Ranking seven arrangements of BeLiH⁶⁺ at R = 1 bohr

Two electrons (three for doublets and quartets) move in the continuum around fixed charges Z = 4, 3 and 1. In atomic units Ĥ is the sum of h = −∇²/2 − ΣZ/r for each electron and the Coulomb energies among the electrons and among the centres. With R = 1, the shapes are:
(a) Li, Be and H lie on a line in that order, with spacing R (C∞v)
(b) Be, H and Li lie on a line in that order, with spacing R (C∞v)
(c) Be, Li and H lie on a line in that order, with spacing R (C∞v)
(d) H, Li and Be lie on a line in that order, with spacings R and 3R/2 (C∞v)
(e) H, Be and Li lie on a line in that order, with spacings R and 3R/2 (C∞v)
(f) Li, H and Be lie on a line in that order, with spacings R and 3R/2 (C∞v)
(g) Li, Be and H lie on a line in that order, with spacings R and 3R/2 (C∞v)
How are their lowest singlets, triplets, doublets and quartets ordered?

Bounds are rounded outwards (lower ones down, upper ones up). Widths come from the printed bounds.

Each shape's own Coulomb energy, and certified bounds on its lowest one-electron levels, are:

shape | centres' energy | lower bounds on the levels of h
(a) | 4/1 + 12/1 + 3/2 = 17.5 | 1σ −12.102, 2σ −8.636, 1π −5.229
(b) | 3/1 + 4/1 + 12/2 = 13 | 1σ −10.538, 2σ −7.640, 3σ −5.344
(c) | 3/1 + 12/1 + 4/2 = 17 | 1σ −11.710, 2σ −8.984, 1π −5.133
(d) | 3/1 + 12/1.5 + 4/2.5 = 12.6 | 1σ −10.436, 2σ −8.144, 3σ −4.557
(e) | 4/1 + 12/1.5 + 3/2.5 = 13.2 | 1σ −11.011, 2σ −7.619, 3σ −4.812
(f) | 3/1 + 4/1.5 + 12/2.5 ≈ 10.467 | 1σ −9.878, 2σ −7.186, 3σ −4.895
(g) | 12/1 + 4/1.5 + 3/2.5 ≈ 15.867 | 1σ −11.797, 2σ −8.491, 1π −5.062

The electrons' repulsion is positive, so filling those levels gives a lower bound, called bare. Bazley's bound restores part of the repulsion, by the Cauchy–Schwarz inequality 1/r₁₂ ≥ (Q r₁₂ Q)⁻¹ on a set Q of orbital pairs. Correlated Gaussians give the upper bound. If that lies below Bazley's bound ρ on the next level of the same symmetry (or a later one, if several are treated together), their residual, weighted by the inverse kinetic energy, gives a third lower bound (Temple and Lehmann). The lowest singlet has no node and so is totally symmetric, while for other spins the lower bounds are taken over every symmetry and Gaussians are tried in the likeliest. The leading configurations' weights are uncertified. Energies below include the centres' own, unrounded. Each enclosure's width is divided by the difference between the table's highest and lowest upper bounds, and braces group overlapping enclosures.

singlet | lowest found | bare | Bazley | best enclosure | width
(a) | ¹Σ⁺ (1σ)² 96% | −6.704 | −4.669 | [−4.4997491, −4.4997004] | 0.0019%
(b) | ¹Σ⁺ (1σ)² 97% | −8.076 | −5.970 | [−5.7626111, −5.7625422] | 0.0027%
(c) | ¹Σ⁺ (1σ)² 93% | −6.420 | −4.518 | [−4.3586677, −4.3586024] | 0.0025%
(d) | ¹Σ⁺ (1σ)² 89% | −8.272 | −6.214 | [−6.021756, −6.021634] | 0.0047%
(e) | ¹Σ⁺ (1σ)² 97% | −8.822 | −6.702 | [−6.4939157, −6.4938732] | 0.0016%
(f) | ¹Σ⁺ (1σ)² 97% | −9.290 | −7.182 | [−6.9514081, −6.9513715] | 0.0014%
(g) | ¹Σ⁺ (1σ)² 95% | −7.728 | −5.737 | [−5.5556063, −5.5555586] | 0.0018%

So (f) < (e) < (d) < (b) < (g) < (a) < (c), with (f) the lowest of these by at least 0.4574558. Of 21 comparisons with the upper bounds, the bare bounds settle 3, Bazley's 20 and the best 21. Without the centres' energy the order is (a) < (g) < (c) < (e) < (b) < (d) < (f).

triplet | lowest found | bare | Bazley | best enclosure | width
(a) | ³Σ⁺ 1σ 2σ over 99% | −3.238 | −2.244 | [−2.2252101, −2.2251618] | 0.0012%
(b) | ³Σ⁺ 1σ 2σ over 99% | −5.178 | −4.626 | [−4.6142090, −4.6141656] | 0.0011%
(c) | ³Σ⁺ 1σ 2σ over 99% | −3.694 | −2.720 | [−2.6866607, −2.6866030] | 0.0015%
(d) | ³Σ⁺ 1σ 2σ over 99% | −5.980 | −5.301 | [−5.2856793, −5.2856502] | 0.00074%
(e) | ³Σ⁺ 1σ 2σ over 99% | −5.430 | −4.731 | [−4.7229706, −4.7229336] | 0.00094%
(f) | ³Σ⁺ 1σ 2σ over 99% | −6.598 | −6.175 | [−6.1684835, −6.1684516] | 0.00081%
(g) | ³Σ⁺ 1σ 2σ over 99% | −4.422 | −3.428 | [−3.4100505, −3.4100110] | 0.0010%

So (f) < (d) < (e) < (b) < (g) < (c) < (a), with (f) the lowest of these by at least 0.8827723. Of 21 comparisons with the upper bounds, the bare bounds settle 17, Bazley's 21 and the best 21. Without the centres' energy the order is (a) < (c) < (g) < (e) < (d) < (b) < (f).

doublet | lowest found | bare | Bazley | best enclosure | width
(a) | ²Σ⁺ | −15.340 | −11.159 | [−10.92673, −10.91781] | 0.50%
(d) | ²Σ⁺ | −16.416 | −12.938 | [−12.70514, −12.69866] | 0.36%
(e) | ²Σ⁺ | −16.441 | −12.909 | [−12.68964, −12.68598] | 0.21%

No doublet was sought for (b), (c), (f) or (g). For the others (d) < (e) < (a), with (d) the lowest of these by at least 0.00902. Of 3 comparisons with the upper bounds, the bare bounds settle 0, Bazley's 2 and the best 3. Without the centres' energy the order is (a) < (e) < (d).

quartet | lowest found | bare | Bazley | best enclosure | width
(a) | ⁴Σ⁺ | −8.467 | −5.775 | [−5.7616, −5.7321] | 1.2%
(d) | ⁴Σ⁺ | −10.537 | −8.282 | [−8.282, −8.235] | 1.9%
(e) | ⁴Σ⁺ | −10.242 | −8.085 | [−8.085, −8.0526] | 1.3%

No quartet was sought for (b), (c), (f) or (g). For the others (d) < (e) < (a), with (d) the lowest of these by at least 0.150. Of 3 comparisons with the upper bounds, the bare bounds settle 0, Bazley's 3 and the best 3. Without the centres' energy the order is (a) < (e) < (d).